The curvature of the energy in N for hard-core bosons on a graph of seven sites and twelve bonds

The bonds ⟨ij⟩ are 1–2, 1–3, 2–3, 2–4, 2–5, 2–6, 3–5, 3–6, 3–7, 4–6, 5–6, 6–7. N bosons, at most one to a site, have H = Σ [V nᵢnⱼ − t(bᵢ†bⱼ + bⱼ†bᵢ)]. With E(N) the lowest eigenvalue, is G = E(N + 1) + E(N − 1) − 2E(N) positive?
  (a) N = 2; t = 3; V = 2 on 1–2, 1–3, 2–4, 3–7, 4–6, 6–7 and −1 elsewhere
  (b) N = 2; t = 1; V = −1

Bounds are rounded outwards (lower ones down, upper ones up). Percentages come from the rounded numbers as printed.

(a) Take N = 1. No off-diagonal element is positive, so by Perron–Frobenius some ground state is nonnegative and has every symmetry. Up to the site permutations (1 4 7)(2 6 3) and (1 4)(3 6), the amplitudes (with their weights) are ψ₁ on 1000000 (3), ψ₂ on 0100000 (3), ψ₃ on 0000100 (1). The weight w counts the configurations that share an amplitude. H is symmetric for the squared norm Σ wψ², and ⟨H⟩ = Σ wψ(Hψ)/Σ wψ². On the amplitudes, H acts as
  (Hψ)₁ = −6ψ₂
  (Hψ)₂ = −6ψ₁ − 6ψ₂ − 3ψ₃
  (Hψ)₃ = −9ψ₂
For any positive ψ, the lowest level is a weighted average of the entry-by-entry ratios Hψ/ψ, as the overlap of ψ with that nonnegative ground state shows. So the least ratio is a lower bound (Barta), while ⟨H⟩ is an upper bound. ψ = (12, 23, 18) gives Hψ = (−138, −264, −207), with ratios of about −11.5, −11.48, −11.5. The least gives E(1) ≥ −23/2 = −11.5, and ⟨H⟩ = (−4968 − 18216 − 3726)/(432 + 1587 + 324) = −8970/781 ≤ −11.4852.

Take N = 2. The amplitudes (with their weights) are ψ₁ on 1100000 (6), ψ₂ on 1001000 (3), ψ₃ on 1000100 (3), ψ₄ on 1000010 (3), ψ₅ on 0110000 (3), ψ₆ on 0100100 (3). Now
  (Hψ)₁ = −ψ₁ − 3ψ₂ − 3ψ₃ − 3ψ₄ − 3ψ₅
  (Hψ)₂ = −6ψ₁ − 6ψ₄
  (Hψ)₃ = −6ψ₁ − 3ψ₄ − 6ψ₆
  (Hψ)₄ = −6ψ₁ − 6ψ₂ − 3ψ₃ − 6ψ₅
  (Hψ)₅ = −6ψ₁ − 6ψ₄ − 7ψ₅ − 6ψ₆
  (Hψ)₆ = −6ψ₃ − 6ψ₅ − 7ψ₆
ψ = (17, 14, 20, 26, 39, 31) gives Hψ = (−314, −258, −366, −480, −717, −571), with ratios of about −18.47, −18.43, −18.3, −18.46, −18.38, −18.42. The least gives E(2) ≥ −314/17 ≥ −18.4706, and ⟨H⟩ = (−32028 − 10836 − 21960 − 37440 − 83889 − 53103)/(1734 + 588 + 1200 + 2028 + 4563 + 2883) = −6646/361 ≤ −18.4099.

Take N = 3. The amplitudes (with their weights) are ψ₁ on 1110000 (3), ψ₂ on 1101000 (3), ψ₃ on 1100100 (6), ψ₄ on 1100010 (6), ψ₅ on 1100001 (6), ψ₆ on 1001100 (3), ψ₇ on 1001001 (1), ψ₈ on 1000110 (3), ψ₉ on 0110100 (3), ψ₁₀ on 0110010 (1). Now
  (Hψ)₁ = 3ψ₁ − 6ψ₃ − 6ψ₄ − 6ψ₅
  (Hψ)₂ = 4ψ₂ − 6ψ₄ − 6ψ₅ − 3ψ₆
  (Hψ)₃ = −3ψ₁ − 2ψ₃ − 3ψ₄ − 3ψ₆ − 3ψ₈ − 3ψ₉
  (Hψ)₄ = −3ψ₁ − 3ψ₂ − 3ψ₃ − 2ψ₄ − 6ψ₅ − 3ψ₈ − 3ψ₁₀
  (Hψ)₅ = −3ψ₁ − 3ψ₂ − 6ψ₄ − ψ₅ − 3ψ₆ − 3ψ₇
  (Hψ)₆ = −3ψ₂ − 6ψ₃ − 6ψ₅ − 6ψ₈
  (Hψ)₇ = −18ψ₅
  (Hψ)₈ = −6ψ₃ − 6ψ₄ − 6ψ₆ − ψ₈ − 6ψ₉
  (Hψ)₉ = −6ψ₃ − 6ψ₈ − 9ψ₉ − 3ψ₁₀
  (Hψ)₁₀ = −18ψ₄ − 9ψ₉ − 3ψ₁₀
ψ = (15, 12, 19, 23, 16, 20, 14, 29, 34, 40) gives Hψ = (−303, −246, −401, −487, −337, −420, −288, −605, −714, −840), with ratios of about −20.2, −20.5, −21.11, −21.17, −21.06, −21, −20.57, −20.86, −21, −21. The least gives E(3) ≥ −487/23 ≥ −21.1740, and ⟨H⟩ = (−13635 − 8856 − 45714 − 67206 − 32352 − 25200 − 4032 − 52635 − 72828 − 33600)/(675 + 432 + 2166 + 3174 + 1536 + 1200 + 196 + 2523 + 3468 + 1600) ≤ −20.9816.

Hence G ≥ −21.174 − 11.5 − 2·(−18.4099) = 4.1458 and G ≤ −20.9816 − 11.4852 − 2·(−18.4706) = 4.4744, a range of 7.6% of the uncertified numerical value 4.352. So G > 0, and at any chemical potential μ strictly between −6.9099 and −2.7641, E − μN is lower at N = 2 than at 1 or 3.

(b) Take N = 1. Up to the site permutations (1 4 7)(2 6 3) and (1 4)(3 6), the amplitudes (with their weights) are ψ₁ on 1000000 (3), ψ₂ on 0100000 (3), ψ₃ on 0000100 (1). Now
  (Hψ)₁ = −2ψ₂
  (Hψ)₂ = −2ψ₁ − 2ψ₂ − ψ₃
  (Hψ)₃ = −3ψ₂
ψ = (12, 23, 18) gives Hψ = (−46, −88, −69), with ratios of about −3.83, −3.83, −3.83. The least gives E(1) ≥ −23/6 ≥ −3.8334, and ⟨H⟩ = (−1656 − 6072 − 1242)/(432 + 1587 + 324) = −2990/781 ≤ −3.8284.

Take N = 2. The amplitudes (with their weights) are ψ₁ on 1100000 (6), ψ₂ on 1001000 (3), ψ₃ on 1000100 (3), ψ₄ on 1000010 (3), ψ₅ on 0110000 (3), ψ₆ on 0100100 (3). Now
  (Hψ)₁ = −2ψ₁ − ψ₂ − ψ₃ − ψ₄ − ψ₅
  (Hψ)₂ = −2ψ₁ − 2ψ₄
  (Hψ)₃ = −2ψ₁ − ψ₄ − 2ψ₆
  (Hψ)₄ = −2ψ₁ − 2ψ₂ − ψ₃ − 2ψ₅
  (Hψ)₅ = −2ψ₁ − 2ψ₄ − 3ψ₅ − 2ψ₆
  (Hψ)₆ = −2ψ₃ − 2ψ₅ − 3ψ₆
ψ = (18, 12, 17, 22, 36, 28) gives Hψ = (−123, −80, −114, −149, −244, −190), with ratios of about −6.83, −6.67, −6.71, −6.77, −6.78, −6.79. The least gives E(2) ≥ −41/6 ≥ −6.8334, and ⟨H⟩ = (−13284 − 2880 − 5814 − 9834 − 26352 − 15960)/(1944 + 432 + 867 + 1452 + 3888 + 2352) = −8236/1215 ≤ −6.7786.

Take N = 3. The amplitudes (with their weights) are ψ₁ on 1110000 (3), ψ₂ on 1101000 (3), ψ₃ on 1100100 (6), ψ₄ on 1100010 (6), ψ₅ on 1100001 (6), ψ₆ on 1001100 (3), ψ₇ on 1001001 (1), ψ₈ on 1000110 (3), ψ₉ on 0110100 (3), ψ₁₀ on 0110010 (1). Now
  (Hψ)₁ = −3ψ₁ − 2ψ₃ − 2ψ₄ − 2ψ₅
  (Hψ)₂ = −2ψ₂ − 2ψ₄ − 2ψ₅ − ψ₆
  (Hψ)₃ = −ψ₁ − 3ψ₃ − ψ₄ − ψ₆ − ψ₈ − ψ₉
  (Hψ)₄ = −ψ₁ − ψ₂ − ψ₃ − 3ψ₄ − 2ψ₅ − ψ₈ − ψ₁₀
  (Hψ)₅ = −ψ₁ − ψ₂ − 2ψ₄ − 2ψ₅ − ψ₆ − ψ₇
  (Hψ)₆ = −ψ₂ − 2ψ₃ − 2ψ₅ − 2ψ₈
  (Hψ)₇ = −6ψ₅
  (Hψ)₈ = −2ψ₃ − 2ψ₄ − 2ψ₆ − ψ₈ − 2ψ₉
  (Hψ)₉ = −2ψ₃ − 2ψ₈ − 5ψ₉ − ψ₁₀
  (Hψ)₁₀ = −6ψ₄ − 3ψ₉ − 3ψ₁₀
ψ = (17, 12, 16, 21, 14, 13, 10, 19, 26, 34) gives Hψ = (−153, −107, −144, −189, −122, −110, −84, −171, −234, −306), with ratios of about −9, −8.92, −9, −9, −8.71, −8.46, −8.4, −9, −9, −9. The least gives E(3) ≥ −9, and ⟨H⟩ = (−7803 − 3852 − 13824 − 23814 − 10248 − 4290 − 840 − 9747 − 18252 − 10404)/(867 + 432 + 1536 + 2646 + 1176 + 507 + 100 + 1083 + 2028 + 1156) ≤ −8.9388.

Hence G ≥ −9 − 3.8334 − 2·(−6.7786) = 0.7238 and G ≤ −8.9388 − 3.8284 − 2·(−6.8334) = 0.8996, a range of 22% of the numerical value 0.786. So G > 0, and at any chemical potential μ strictly between −2.9452 and −2.2214, E − μN is lower at N = 2 than at 1 or 3.